Periodic minorants for the fluxonium potential 0.125φ² + 2 cos φ + 0.2 cos 2φ

A Josephson junction shunted by an inductor, at half a flux quantum, has H = 4n² + V in units of its charging energy, with V = 0.125φ² + 2 cos φ + 0.2 cos 2φ. Here n = −i d/dφ, and φ runs over the whole line. Bound the two lowest levels, E₀ and E₁.

Bounds, including those on π² and E₁ − E₀, are rounded outwards (lower ones down, upper ones up). Gaps come from the printed numbers.

Replacing the cosines by −2.2 leaves an oscillator of frequency √2, so E₀ ≥ −1.50 and E₁ ≥ −0.08. To do better, take a whole number M, put z = cos(φ/M), and keep the first J of the positive terms in φ² = M²[2(1 − z) + (1/3)(1 − z)² + (4/45)(1 − z)³ + …], for |φ| ≤ πM. Neumann cuts at ±πM only lower the levels, so in each parity the lesser of the inner level and the least V outside is a lower bound. With M = 3, V > 8.825 outside, as π² > 9.8, and J = 1 gives V ≥ 6.4z⁶ − 9.6z⁴ + 8z³ + 3.6z² − 8.25z + 2.05 inside. The inner problem's lowest even and odd states ψ have the sign of a factor G, so μₜ = ∫zᵗGψ dφ are moments of a positive measure (Handy and Bessis). Write (H − E)Gh(z) = GR, with primes for d/dz. Then ∫GRψ dφ = 0 is their recursion.
For E₀, with G = 1 and μ₀ = 1:
  R = ((4/9)z² − 4/9)h″ + (4/9)zh′ + (6.4z⁶ − 9.6z⁴ + 8z³ + 3.6z² − 8.25z + 2.05 − E)h
  6.4μₜ₊₆ − 9.6μₜ₊₄ + 8μₜ₊₃ + 3.6μₜ₊₂ − 8.25μₜ₊₁ + [(1/180)(80t² + 369) − E]μₜ − (4/9)t(t − 1)μₜ₋₂ = 0
  μ₆ = (−41 + 20E + 165μ₁ − 72μ₂ − 160μ₃ + 192μ₄)/128
  μ₇ = (−449μ₁ + 180Eμ₁ + 1485μ₂ − 648μ₃ − 1440μ₄ + 1728μ₅)/1152
  μ₈ = (−787 + 540E + 4455μ₁ − 3322μ₂ + 360Eμ₂ − 1350μ₃ + 3888μ₄ − 2880μ₅)/2304
At E = 0.5,
  h = z⁶ − z⁵ − 7z⁴ − 5z³ + 6z² + 8.2z + 3.51
  h′ = 6z⁵ − 5z⁴ − 28z³ − 15z² + 12z + 8.2
  h″ = 30z⁴ − 20z³ − 84z² − 30z + 12
  R = 6.4z¹² − 6.4z¹¹ − 54.4z¹⁰ − 14.4z⁹ + 101.2z⁸ + 32.63z⁷ − 74.536z⁶ − (817/225)z⁵ + (23392/1125)z⁴ − (1937/180)z³ + 2.286z² + (2629/3600)z + 643/6000
R is positive for −1 < z < 1. As h > 0 too, the local energy E + R/h exceeds E, and E₀ > 0.5 (Barta).
For E₁, with G = sin(φ/6) and μ₀ = 1:
  R = ((4/9)z² − 4/9)h″ + ((8/9)z + 4/9)h′ + (6.4z⁶ − 9.6z⁴ + 8z³ + 3.6z² − 8.25z + 389/180 − E)h
  6.4μₜ₊₆ − 9.6μₜ₊₄ + 8μₜ₊₃ + 3.6μₜ₊₂ − 8.25μₜ₊₁ + [(1/180)(80t² + 80t + 389) − E]μₜ + (4/9)tμₜ₋₁ − (4/9)t(t − 1)μₜ₋₂ = 0
  μ₆ = (−389 + 180E + 1485μ₁ − 648μ₂ − 1440μ₃ + 1728μ₄)/1152
  μ₇ = (−80 − 549μ₁ + 180Eμ₁ + 1485μ₂ − 648μ₃ − 1440μ₄ + 1728μ₅)/1152
  μ₈ = (−847 + 540E + 4135μ₁ − 3682μ₂ + 360Eμ₂ − 1350μ₃ + 3888μ₄ − 2880μ₅)/2304
At E = 0.94,
  h = −z⁶ − 10z⁵ − 15z⁴ + z³ + 26z² + 26.5z + 9.44
  h′ = −6z⁵ − 50z⁴ − 60z³ + 3z² + 52z + 26.5
  h″ = −30z⁴ − 200z³ − 180z² + 6z + 52
  R = −6.4z¹² − 64z¹¹ − 86.4z¹⁰ + 94.4z⁹ + 226.8z⁸ + 12.25z⁷ − (776573/4500)z⁶ − (12107/180)z⁵ + (103921/2250)z⁴ + (7559/300)z³ − (20029/9000)z² − (2737/1800)z + 1091/5625
R is positive for −1 < z < 1, with minimum 0.017 at z ≈ 0.155. Also h > 0, so E₁ > 0.94.

The table has the best bounds found for other M and J too, each with an exactly checked h. Diagonalization guides the choice of M, E and the highest moment, and the times leave out the lower orders run first. The gap is from E₀'s lower bound to its best upper bound, which is given below, relative to E₁ − E₀ ≈ 0.449.

M | J | highest moment in either parity | E₀ ≥ | E₁ ≥ | gap | seconds
3 | 1 | 16 | 0.568 | 0.96 | 0.19 | 0.3
3 | 2 | 20 | 0.638 | 1.076 | 0.039 | 0.4
4 | 1 | 24 | 0.607 | 1.029 | 0.11 | 0.6
4 | 3 | 32 | 0.65457 | 1.1026 | 0.0022 | 1
5 | 4 | 40 | 0.655511 | 1.104340 | 9.4×10⁻⁵ | 3
6 | 8 | 48 | 0.655553161 | 1.104417860 | 8.5×10⁻⁸ | 5

For M = 4 and J = 3 the potential is (1152z⁸ − 2304z⁶ + 2160z⁴ − 8z³ − 954z² − 264z + 317)/45. Moments up to z⁸, z¹², z¹⁶, z²⁰, z²⁴ and z³² give E₀ ≥ −0.8, 0.38, 0.616, 0.6531, 0.6544 and 0.65457.

From above, a Gaussian of variance v, and φ times it, have the energies
  1/v + 0.125v + 2 exp(−0.5v) + 0.2 exp(−2v)
  3/v + 0.375v + 2(1 − v) exp(−0.5v) + 0.2(1 − 4v) exp(−2v)

oscillator states of each parity | v | E₀ ≤ | E₁ ≤
1 | 6 | 1.02 | 2.26
4 | 1.4 | 0.65597 | 1.10505
12 | 1.4 | 0.655553203 | 1.104417924
45 | 1 | 0.655553199 | 1.104417920

So the best bounds put the transition energy E₁ − E₀ in [0.448864661, 0.448864759].